Sums of squares for the gap of a qutrit chain with a matrix-product ground state

On an infinite chain with the states |0⟩, |1⟩, |2⟩, Ω has amplitudes ⋯A(s₁)A(s₂)⋯, where
A(0) = [[1,−2], [−2,0]]
A(1) = [[2,−2], [0,2]]
A(2) = [[1,1], [2,−2]]
In H = Σhᵢ, each h projects 2 adjacent sites on the kernel of their density matrix in Ω. Bound the bulk gap Δ.

All bounds are rounded outwards (lower ones down, upper ones up). The percentage width comes from the printed bounds, as does the percentage after “at least”, which is rounded down.

The entries of A(s₁)A(s₂) give the 2-site states that occur in Ω:
(1,1): 5|00⟩ + 2|01⟩ − 3|02⟩ + 6|10⟩ + 4|11⟩ − 2|12⟩ − |20⟩ + 2|21⟩ + 3|22⟩
(1,2): −2|00⟩ − 6|01⟩ + 5|02⟩ − 4|10⟩ − 8|11⟩ + 6|12⟩ − 2|20⟩ − |22⟩
(2,1): −2|00⟩ − 4|01⟩ − 2|02⟩ − 4|10⟩ + 4|12⟩ + 6|20⟩ + 4|21⟩ − 2|22⟩
(2,2): 4|00⟩ + 4|01⟩ − 2|02⟩ + 4|11⟩ − 4|12⟩ − 4|20⟩ − 8|21⟩ + 6|22⟩
They span 4 of 9 dimensions. Products of length 2 span all 2×2 matrices and 3 sites have exactly 4 zero-energy states. So on any longer stretch those differ only by their end indices, and Ω is the infinite chain's only one. The range of h is the orthogonal complement, spanned by these vectors:
|01⟩ + |12⟩
|00⟩ + |01⟩ + |02⟩ − |10⟩ − |11⟩ − |12⟩ + |20⟩ + |21⟩ + |22⟩
|01⟩ − 2|02⟩ − 2|11⟩
4|00⟩ − |10⟩ − |21⟩ − 4|22⟩
2|00⟩ + 3|10⟩ − 2|11⟩ + |12⟩ + 4|20⟩ − 4|21⟩ − 2|22⟩

The transfer map E(X) = ΣA(s)XA(s)ᵀ is [[6,−5,−5,9], [0,2,6,−6], [0,6,2,−6], [8,−4,−4,8]] on X₁₁,X₁₂,X₂₁,X₂₂. From (x + 4)x(x − 2)(x − 20) = 0 its top eigenvalue is λ = 20, with left eigenvector L = [[4,−4], [−4,7]] and right R = [[2,−1], [−1,2]]. The next in modulus is −4, so the correlation length is 0.621.

One site has density matrix [[44,47,−38], [47,62,−47], [−38,−47,44]]/150. A single mode Σₓe^(ikx)(Oₓ − ⟨O⟩)Ω is orthogonal to Ω, so Δ is at most its energy f/S, where f and S are the Fourier sums over all x of ⟨O₀†HOₓ⟩ and of the connected Cₓ = ⟨O₀†Oₓ⟩. Cₓ and S come from unrounded values. Leaving out each O that repeats a bound:
O | ⟨O⟩ | C₀, C₁, C₂ | f | k | S | Δ ≤
|0⟩⟨0| | 22/75 | 0.207, 71/5625, −1/2250 | 0.2379 + 0.03516 cos k | π | 0.1812 | 1.12
|0⟩⟨1| | 47/150 | 0.315, 0.0218, −16/5625 | 0.3171 + 0.07932 cos k | π | 0.2658 | 0.895
|0⟩⟨2| | −19/75 | 0.229, −0.0342, 0.0104 | 0.2214 − 0.01734 cos k | π | 0.3210 | 0.744
|1⟩⟨0| | 47/150 | 0.195, 0.0218, −16/5625 | 0.206 + 0.0489 cos k | π/2 | 0.201 | 1.03
|1⟩⟨1| | 31/75 | 0.242, −136/5625, 8/5625 | 0.271 − 0.0726 cos k | 0 | 0.197 | 1.01
Optimizing a plane wave of one tensor B that replaces the A's on 1, 2, 3, 4, 5 sites (8, 24, 72, 216, 648 parameters, 2 s) gives Δ ≤ 0.316, 0.2888, 0.28806, 0.28800, 0.28799 at k = π.

Lower bounds. Let εₘ be the least nonzero level of m consecutive terms with open ends. Terms more than 1 apart commute, so their products are ≥ 0, and ‖h‖ ≤ 1. Squaring the block and adding its translates, as Knabe did, then gives Δ ≥ (mεₘ − 1)/(m − 1), which no length below makes positive. Gosset and Mozgunov's weights j(m + 1 − j) on the terms give (25/21)(ε₄ − 1/5) at m = 4. More flexibly, a semidefinite program makes Σᵢⱼhᵢhⱼ/(m − |i − j|) − γΣhᵢ/m + Y⊗1 − 1⊗Y ≥ 0 on the block, where Y acts on the excited states of m − 1 terms, within each class of strings that they connect. Over all translates Y cancels and only distant products are missing, so H² ≥ γH and Δ ≥ γ.
m | largest matrix | εₘ ≥ | Gosset–Mozgunov | unknowns in Y | γ | seconds
2 | 27 | 0.2240 | none | 15 | fails (≈ −0.20) | <0.01
3 | 81 | 0.2186 | none | 276 | 0.2818 | 0.1
4 | 243 | 0.2295 | 0.0351 | 3003 | 0.28762 | 7

What mattered at m = 3. Each version of that inequality is limited by a worst block state (uncertified), whose products at distance 0, 1, … add up to about the best γ, in units of its energy. With Y = 0 it has 24, 52, 24% of its energy on successive terms, whereas Y forces equal shares.
version | products by distance | γ
Y = 0 | 1.000, −1.180, 0.029 | none
no products beyond distance 1 | 1.000, −1.035 | none
full | 1.000, −0.797, 0.079 | 0.2818

So 0.28762 ≤ Δ ≤ 0.28799, a width of 0.13% of the upper bound. The level ε₄ ≤ 0.2296, with 22, 28, 28, 22% of its energy on successive terms, lies at least 20% below Δ: the ends put it inside the bulk gap. A ring of 9 sites has gap 0.296 (uncertified), but these bounds are for the infinite chain.